A wire network of six cells at flux 1/6 per square

· 1 · ·
2 3 · ·
4 4 5 6

Equal digits mark the unit squares of one cell, and thin wires follow the cells' outlines. With f = 1/6 flux quanta per square, bound the lowest eigenvalue λ of (−i d/ds − a)², where a is the vector potential along a wire and junctions are Kirchhoff. In a superconductor, λ sets the Little–Parks shift of Tc.

Bounds are rounded outwards (lower ones down, upper ones up). Percentages come from the printed bounds.

From the picture's lower left corner, the junctions are at A(1, 2), B(2, 2), C(0, 1), D(1, 1), E(2, 1), F(3, 1), G(2, 0), H(3, 0). A ring of length P whose flux is δ from an integer costs at least (2πδ/P)². Share out each wire's kinetic energy among rings:

cells enclosed | wires | P | flux | level | share | share×level ≥
1 | AB AB′ | 4 | 1/6 | π²/144 | 7/10 | 0.0479
6 | FH FH′ | 4 | 1/6 | π²/144 | 3/5 | 0.0411
2, 4 | AC AD CG DE EG | 8 | 1/2 | π²/64 | 3/10 | 0.0462
3, 4 | AB AD BE CD CG EG | 8 | 1/2 | π²/64 | 3/10 | 0.0462
4, 5 | CD CG DE EF FH GH | 8 | 1/2 | π²/64 | 3/10 | 0.0462
5, 6 | EF EG FH′ GH | 6 | 1/3 | π²/81 | 2/5 | 0.0487
1, 2, 3 | AB′ AC BE CD DE | 8 | 1/2 | π²/64 | 3/10 | 0.0462
2, 4, 5 | AC AD CG DE EF FH GH | 10 | 2/3 | π²/225 | 1/10 | 0.0043

No wire's shares may exceed 1 in all, and each wire collects share×level from every ring through it. The phase θ is for later.

wire | cells beside it | ℓ | θ = 2πf∫x dy | share used | cost per probability
AB | 1, 3 | 1 | 0 | 1 | 0.0479 + 0.0462 = 0.0941
AB′ | 1 | 3 | −π/3 | 1 | 0.0479 + 0.0462 = 0.0941
AC | 2 | 2 | 0 | 7/10 | 0.0462 + 0.0462 + 0.0043 = 0.0967
AD | 2, 3 | 1 | −π/3 | 7/10 | 0.0462 + 0.0462 + 0.0043 = 0.0967
BE | 3 | 1 | −2π/3 | 3/5 | 0.0462 + 0.0462 = 0.0924
CD | 2, 4 | 1 | 0 | 9/10 | 0.0462 + 0.0462 + 0.0462 = 0.1386
CG | 4 | 3 | 0 | 1 | 0.0462 + 0.0462 + 0.0462 + 0.0043 = 0.1429
DE | 3, 4 | 1 | 0 | 1 | 0.0462 + 0.0462 + 0.0462 + 0.0043 = 0.1429
EF | 5 | 1 | 0 | 4/5 | 0.0462 + 0.0487 + 0.0043 = 0.0992
EG | 4, 5 | 1 | −2π/3 | 1 | 0.0462 + 0.0462 + 0.0487 = 0.1411
FH | 5, 6 | 1 | −π | 1 | 0.0411 + 0.0462 + 0.0043 = 0.0916
FH′ | 6 | 3 | −4π/3 | 1 | 0.0411 + 0.0487 = 0.0898
GH | 5 | 1 | 0 | 4/5 | 0.0462 + 0.0487 + 0.0043 = 0.0992

The cheapest wire bounds the whole, so λ ≥ 0.0898, set by FH′. From above, London's trial state has constant modulus. If its phase winds (0, 0, 0, 1, 0, 0) times around the cells, its loop currents 2πj obey Kirchhoff's equations, with lengths as resistances and winding − flux as the source:

4j₁ − j₃ = −1/6
4j₂ − j₃ − j₄ = −1/6
−j₁ − j₂ + 4j₃ − j₄ = −1/6
−j₂ − j₃ + 6j₄ − j₅ = 1 − 1/3
−j₄ + 4j₅ − j₆ = −1/6
−j₅ + 4j₆ = −1/6

Thus j ≈ (−0.05101, −0.02718, −0.03738, 0.09533, −0.03013, −0.04920), and Σj×(right side) ≈ 0.09604. Times 4π², over the total length 20, this gives λ ≤ 0.1896. The windings (0, 0, 0, 0, 0, 0) give the next-lowest value, 0.2052.

Solving on each wire gives an exact count. The levels below k² number Σ⌊kℓ/π⌋ plus the negative pivots of the Hermitian matrix with diagonal Σ cot kℓ and off-diagonals −Σexp(iθ)/sin kℓ.

Here every kℓ is below π, so only the pivots count.

k | pivots, A to H | count
0.3985 | 6.12, 3.42, 3.27, 2.52, 4.08, 3.52, 3.67, 0.0018 | 0
0.3986 | 6.12, 3.42, 3.26, 2.52, 4.08, 3.51, 3.67, −0.0010 | 1

The count gives 0.158802 ≤ λ ≤ 0.158882. The rings reach 57% of that upper bound, and London's exceeds it by 19%.

The three methods at this and other fields:

flux f | rings' bound, best shares | λ | London's bound | windings
1/20 | 0.0109 | 0.0183 to 0.0184 | 0.0185 | (0, 0, 0, 0, 0, 0)
1/10 | 0.0427 | 0.0713 to 0.0714 | 0.0739 | (0, 0, 0, 0, 0, 0)
1/6 | 0.0933 | 0.158802 to 0.158882 | 0.190 | (0, 0, 0, 1, 0, 0)
1/5 | 0.0940 | 0.180 to 0.181 | 0.199 | (0, 0, 0, 1, 0, 0)
3/10 | 0.138 | 0.272 to 0.273 | 0.324 | (0, 0, 0, 1, 0, 0)
2/5 | 0.0866 | 0.296 to 0.297 | 0.464 | (0, 0, 1, 1, 0, 0)
1/2 | 0.154 | 0.283 to 0.284 | 0.482 | (0, 0, 1, 1, 1, 0)